Eight particles with a Gaussian well: the lowest level of each permutation symmetry

Eight particles of equal mass move in the three-dimensional continuum at zero total momentum, with H = Σpᵢ²/2m + Σv(rᵢⱼ) over 28 pairs and v(r) = −20 exp(−r²). Units are ħ = m = 1. Functions of their positions are sorted by Young diagrams, from the symmetric [8] to the antisymmetric [1,1,1,1,1,1,1,1]. Bound the bottom E of the spectrum for each diagram with at most four rows. Which orderings follow?

Bounds and ranges are rounded outwards (lower ends down, upper ends up). Gaps come from the printed numbers.

Pairs. At zero total momentum H is the sum over pairs of ap² + v with a = 2/8 (Hall–Post), so an even pair is above that operator's lowest even level, and an odd pair above its lowest odd one (0 if there is none). These are at least −13.78 and −9.97. On average, even pairs outnumber odd ones by the diagram's content, Σ(column − row).
Stars. H is also half the sum, over each choice of a central particle, of the others moving independently around it in ap² + v with a = 1/7 (Lévy-Leblond). They must fill its levels as if each column of the diagram were one kind of fermion. Let Fₙ be the sum of the lowest n states; labels such as 1p count the levels within a partial wave. A column of length n then contributes [(8 − n)Fₙ + nFₙ₋₁]/2. The lowest states are at or above −15.21 (1s) and −12.20 (1p ×3).
diagram | content | even, odd pairs | pairs: E ≥
[8] | 28 | 28, 0 | −385.9
[7,1] | 20 | 24, 4 | −370.6
[6,2] | 14 | 21, 7 | −359.2
[6,1,1] | 12 | 20, 8 | −355.4
[5,3] | 10 | 19, 9 | −351.6
[5,2,1] | 7 | 17.5, 10.5 | −345.9
[5,1,1,1] | 4 | 16, 12 | −340.2
[4,4] | 8 | 18, 10 | −347.8
[4,3,1] | 4 | 16, 12 | −340.2
[4,2,2] | 2 | 15, 13 | −336.4
[4,2,1,1] | 0 | 14, 14 | −332.5
[3,3,2] | 0 | 14, 14 | −332.5
[3,3,1,1] | −2 | 13, 15 | −328.7
[3,2,2,1] | −4 | 12, 16 | −324.9
[2,2,2,2] | −8 | 10, 18 | −317.3
Stars beat pairs for none of these; for [2,2,2,2] they give 4 F₄ + 4 F₃ ≥ −365.7.

Upper bounds come from one determinant for each column, a product that has exactly that symmetry because the columns fill nested sets of oscillator orbitals, the lowest being exp(−r²/2s), filled in the order x, y, z, xx, xy, xz, yy, …. With Q quanta, their internal kinetic energy is (Q + 10.5)/2s, and their potential energy is a sum of Talmi integrals Iₖ, the means of v in the densities r²ᵏ exp(−r²/2s). As v is concave in r², any tangent α + λr² lies above it, and that solvable problem bounds E from the same side (envelope theory). The gap to the best lower bound is relative to the size of the lower bound.
diagram | Q | ⟨V⟩ | s | E ≤ | envelope: E ≤ | gap
[8] | 0 | 28I₀ | 0.0652 | −385.4 | −380.2 | 0.13%
[7,1] | 1 | 24I₀ + 4I₁ | 0.0661 | −370.0 | −364.0 | 0.16%
[6,2] | 2 | (83/4)I₀ + (13/2)I₁ + (3/4)I₂ | 0.0671 | −354.9 | −347.9 | 1.2%
[6,1,1] | 2 | 20I₀ + 8I₁ | 0.067 | −354.7 | −347.9 | 0.20%
[5,3] | 3 | (73/4)I₀ + (15/2)I₁ + (9/4)I₂ | 0.0682 | −340.0 | −332.0 | 3.3%
[5,2,1] | 3 | 17I₀ + 10I₁ + I₂ | 0.068 | −339.7 | −332.0 | 1.8%
[5,1,1,1] | 3 | 16I₀ + 12I₁ | 0.0678 | −339.5 | −332.0 | 0.21%
[4,4] | 4 | (33/2)I₀ + 7I₁ + (9/2)I₂ | 0.0693 | −325.3 | −316.2 | 6.5%
[4,3,1] | 4 | (59/4)I₀ + (21/2)I₁ + (11/4)I₂ | 0.069 | −324.9 | −316.2 | 4.5%
[4,2,2] | 4 | 14I₀ + 12I₁ + 2I₂ | 0.0689 | −324.7 | −316.2 | 3.5%
[4,2,1,1] | 4 | (53/4)I₀ + (27/2)I₁ + (5/4)I₂ | 0.0687 | −324.5 | −316.2 | 2.4%
[3,3,2] | 5 | 12I₀ + 12I₁ + 4I₂ | 0.0698 | −309.9 | −300.7 | 6.8%
[3,3,1,1] | 5 | (45/4)I₀ + (27/2)I₁ + (13/4)I₂ | 0.0697 | −309.8 | −300.7 | 5.7%
[3,2,2,1] | 5 | (21/2)I₀ + 15I₁ + (5/2)I₂ | 0.0696 | −309.6 | −300.7 | 4.7%
[2,2,2,2] | 6 | (31/4)I₀ + (33/2)I₁ + (15/4)I₂ | 0.0704 | −294.7 | −285.2 | 7.1%

What follows. The bounds order 72 of the 105 pairs of diagrams, through chains of these steps: [8] is below [7,1]; [7,1] is below [6,2] and [6,1,1]; [6,2] and [6,1,1] are below [5,3], [5,2,1], [5,1,1,1], [4,4] and [4,3,1]; [5,3], [5,2,1] and [5,1,1,1] are below [4,2,2], [4,2,1,1], [3,3,2], [3,3,1,1] and [3,2,2,1]; [4,4] is below [3,2,2,1] and [2,2,2,2]; [4,3,1], [4,2,2] and [4,2,1,1] are below [2,2,2,2]. Among them are [6,1,1] < [5,3], [6,1,1] < [4,4] and [5,1,1,1] < [4,2,2], where neither diagram comes from the other by moving boxes downwards. The step from [8] to [7,1] costs between 14.8 and 15.9.